Ising model on the stuffed honeycomb lattice, with J₁, J₁′, J₂′ and Y

The infinite stuffed honeycomb lattice consists of the integer points (x, y), of type A where x − y is divisible by 3 and B elsewhere, with metric R² = x² + xy + y². Each site has a spin σ = ±1, and H = Σ J σᵢσⱼ + Σ Y σᵢσⱼσₖσₗ, counting each pair once, with couplings labelled by symmetry class. Y acts on every image of the rhombus (0,0), (1,0), (−1,1), (0,1) (2 per site).

class | R² | example | pairs per site
1 | 1 | (0,0) to (1,0), A–B | 2
1′ | 1 | (1,0) to (0,1), B–B | 1
2′ | 3 | (0,0) to (1,1), A–A | 1

Bound the ground-state energy per site, E₀, for (J₁, J₁′, J₂′, Y) = (5, 4, 5, 1), (−3, 1, −1, 1), (4, 2, −1, −1) and (4, 4, −1, −1).

With spatial averages C = ⟨σᵢσⱼ⟩ and U = ⟨σᵢσⱼσₖσₗ⟩, the energy per site is E = 2J₁C₁ + J₁′C₁′ + J₂′C₂′ + 2YU. An inequality that holds in every state of a small cluster can be averaged over all the cluster's symmetry images. That makes it a linear constraint on these moments in any configuration, periodic or not. Below, a, b, c, … are the values on a cluster's sites, in order, and brackets give the classes of their pairs. Each step adds a constraint that the last optimum violates, and minimizes E again. The steps were picked from a wider search, with the final certificate known.

For (5, 4, 5, 1), E = 10C₁ + 4C₁′ + 5C₂′ + 2U. Term by term, E ≥ −21 at the moments (C₁, C₁′, C₂′, U) = (−1, −1, −1, −1).
On the triangle a (0,0), b (1,0), c (1,1) [ab, bc in class 1; ac in 2′], ⟨(a+b+c)²⟩ = 3 + 4C₁ + 2C₂′ ≥ 1, as the sum is odd, so L₁ = 1 + 2C₁ + C₂′ ≥ 0. It was −2 at the last optimum; now linear programming gives E ≥ −11 at (−1, −1, 1, −1).
On the equilateral triangle a (0,0), b (1,0), c (0,1) [ab, ac in 1; bc in 1′], (a+b+c)² ≥ 1 gives L₂ = 1 + 2C₁ + C₁′ ≥ 0. It was −2, but (0, −1, −1, −1) still reaches −11.
On (2,−1), (0,0), (1,1) [all pairs in class 2′], (a+b+c)² ≥ 1 gives L₃ = 1 + 3C₂′ ≥ 0. It was −2; now E ≥ −25/3 at (−1/3, −1/3, −1/3, −1).
On the rhombus a (0,0), b (1,0), c (−1,1), d (0,1), add these lines, whose means follow the arrows:
  ab + ac → 2C₁
  bd + cd → 2C₁′
  2abcd → 2U
Over 2⁴ states the least sum is −2, so L₄ = 1 + C₁ + C₁′ + U ≥ 0. It was −2/3; now E ≥ −7 at (−1/3, −1/3, −1/3, −1/3).
On a (2,−1), b (0,0), c (1,0), d (2,0), e (0,1), f (1,1), add:
  ac + ad + bc + be + cf + df + ef → 7C₁
  cd + ce → 2C₁′
  ab + af + bf → 3C₂′
  cdef → U
Over 2⁶ states the least sum is −3, so L₅ = 3 + 7C₁ + 2C₁′ + 3C₂′ + U ≥ 0. It was −4/3; now E ≥ −17/3 at (0, −1, −1/3, 0).
The certificate is E + 17/3 = (1/3)L₃ + (2/3)L₄ + (4/3)L₅ + (2/3)(1 + C₁′), in which no term is negative. From above, a search of periodic cells suggests σ = −1 only where x − y ≡ 0, 1, 4 mod 6 (6-site cell). Per cell 6 of 12, 6 of 6 and 4 of 6 pairs are antiparallel, which matches the optimum, so E₀ = −17/3.
Relative to the ordering energy (a uniformly random configuration’s energy minus this one’s), 17/3, the gap went 271%, 94%, 94%, 47%, 24%, 0, and dropping one constraint reopens it to 12% (L₃), 10% (L₄) or 24% (L₅). For general couplings the multipliers are (J₂′ + Y − J₁)/3 on L₃, (7Y − J₁)/3 on L₄, (J₁ − Y)/3 on L₅ and (3J₁′ − J₁ − 5Y)/3 on (1 + C₁′). Varying J₁′ alone, the proof holds for J₁′ ≥ 10/3.

For (−3, 1, −1, 1), E = −6C₁ + C₁′ − C₂′ + 2U. With L₁ to L₅, E ≥ −10 at (1, −1, 1, −1).
On the sites of L₂, (b+c−a)² ≥ 1 gives L₆ = 1 − 2C₁ + C₁′ ≥ 0. It was −2; now E ≥ −8 at (1, 1, 1, −1).
On the sites of L₄, add:
  −(ab + ac) → −2C₁
  −(bd + cd) → −2C₁′
  2abcd → 2U
Over 2⁴ states the least sum is −2, so L₇ = 1 − C₁ − C₁′ + U ≥ 0. It was −2; now E ≥ −16/3 at (1/3, −1/3, 1, −1).
On a (1,−1), b (0,0), c (1,0), d (2,0), e (0,1), f (1,1), add:
  −(bc + cf) → −2C₁
  −2bf → −2C₂′
  2ad − (ae + de) → 0, in a further class 2, with R² = 3
  3(abce + cdef) → 6U
Over 2⁶ states the least sum is −6, so L₈ = 3 − C₁ − C₂′ + 3U ≥ 0. It was −4/3; now E ≥ −5 at (1/2, 0, 1, −1/2).
The certificate is E + 5 = (9/4)L₆ + (5/4)L₇ + (1/4)L₈ + (3/4)(1 − C₂′). Take σ = +1 only at (0,1), (2,1), with periods (2,2), (−2,4) (12-site 2×2 cell). Per cell 6 of 24, 6 of 12 and 0 of 12 pairs are antiparallel, which matches the optimum, so E₀ = −5.
Relative to the ordering energy, 5, the gap went 100%, 60%, 6.7%, 0, and dropping one constraint reopens it to 73% (L₆), 33% (L₇) or 6.7% (L₈). For general couplings the multipliers are (J₁′ − 3J₁ − Y)/4 on L₆, (−3J₁ − 3J₁′ − Y)/4 on L₇, (J₁ + J₁′ + 3Y)/4 on L₈ and (−J₁ − J₁′ − 4J₂′ − 3Y)/4 on (1 − C₂′). Varying Y alone, the proof holds for 2/3 ≤ Y ≤ 2. Below 2/3 the structure is beaten by σ = +1 everywhere, with moments (1, 1, 1, 1). Above 2 it is beaten by σ = −1 only where x − y ≡ 0, 1, 5 mod 6 (6-site cell), with moments (1/3, −1/3, −1/3, −1).

For (4, 2, −1, −1), E = 8C₁ + 2C₁′ − C₂′ − 2U. With L₁ to L₈, E ≥ −9 at (−1, 1, 1, 1).
On the sites of L₄, add:
  ab + ac → 2C₁
  −(bd + cd) → −2C₁′
  −2abcd → −2U
Over 2⁴ states the least sum is −2, so L₉ = 1 + C₁ − C₁′ − U ≥ 0. It was −2; now E ≥ −19/3 at (−1/3, −1/3, 1, 1).
On the sites of L₈, add:
  bc + cf → 2C₁
  −2bf → −2C₂′
  2ad − (ae + de) → 0, in class 2
  −3(abce + cdef) → −6U
Over 2⁶ states the least sum is −6, so L₁₀ = 3 + C₁ − C₂′ − 3U ≥ 0. It was −4/3; now E ≥ −6 at (−1/2, 0, 1, 1/2).
The certificate is E + 6 = (13/4)L₂ + (5/4)L₉ + (1/4)L₁₀ + (3/4)(1 − C₂′). Take σ = −1 only at (1,0), (0,1), (2,1), (3,1), (1,2), (1,3), with periods (2,2), (−2,4) (12-site 2×2 cell). Per cell 18 of 24, 6 of 12 and 0 of 12 pairs are antiparallel, which matches the optimum, so E₀ = −6.
Relative to the ordering energy, 6, the gap went 50%, 5.6%, 0, and dropping one constraint reopens it to 50% (L₂), 28% (L₉) or 5.6% (L₁₀). The simpler choice of σ = +1 only where x − y ≡ 1, 2, 5, 7 mod 9 (9-site cell) has moments (−1/3, −1/3, 1, 5/9), so the certificate's nonzero term is L₉ = 4/9, and it lies (5/4)·(4/9) = 5/9 above the lower bound.

For (4, 4, −1, −1), E = 8C₁ + 4C₁′ − C₂′ − 2U. With L₁ to L₁₀, E ≥ −19/3 at (0, −1, 1, 2/3).
On the sites of L₄, add:
  −(ab + ac) → −2C₁
  bd + cd → 2C₁′
  −2abcd → −2U
Over 2⁴ states the least sum is −2, so L₁₁ = 1 − C₁ + C₁′ − U ≥ 0. It was −2/3; now E ≥ −31/5 at (−1/5, −3/5, 1, 3/5).
On a cluster of 13 sites, optimized weights (not listed), checked on all 2¹³ states, give L₁₂ = 40 − 10C₁ + 21C₁′ − 11C₂′ − 36U ≥ 0. It was −16/5; now E ≥ −37/6 at (−1/4, −1/2, 1, 7/12).
The certificate is E + 37/6 = (121/32)L₂ + (13/24)L₁₀ + (1/96)L₁₂ + (11/32)(1 − C₂′). Take σ = −1 only where 2x − 5y ≡ 1, 2, 4, 5, 8, 13, 14, 16, 17, 22 mod 24 (24-site cell). Per cell 30 of 48, 18 of 24 and 0 of 24 pairs are antiparallel, which matches the optimum, so E₀ = −37/6.
Relative to the ordering energy, 37/6, the gap went 2.7%, 0.54%, 0, and dropping one constraint reopens it to 69% (L₂), 7.0% (L₁₀) or 0.54% (L₁₂). The simpler choice of σ = +1 only where x − y ≡ 1, 2, 5, 7 mod 9 (9-site cell) has moments (−1/3, −1/3, 1, 5/9), so the certificate's nonzero term is L₁₂ = 16/3, and it lies (1/96)·(16/3) = 1/18 above the lower bound.

The searches whose results were kept took 1 s.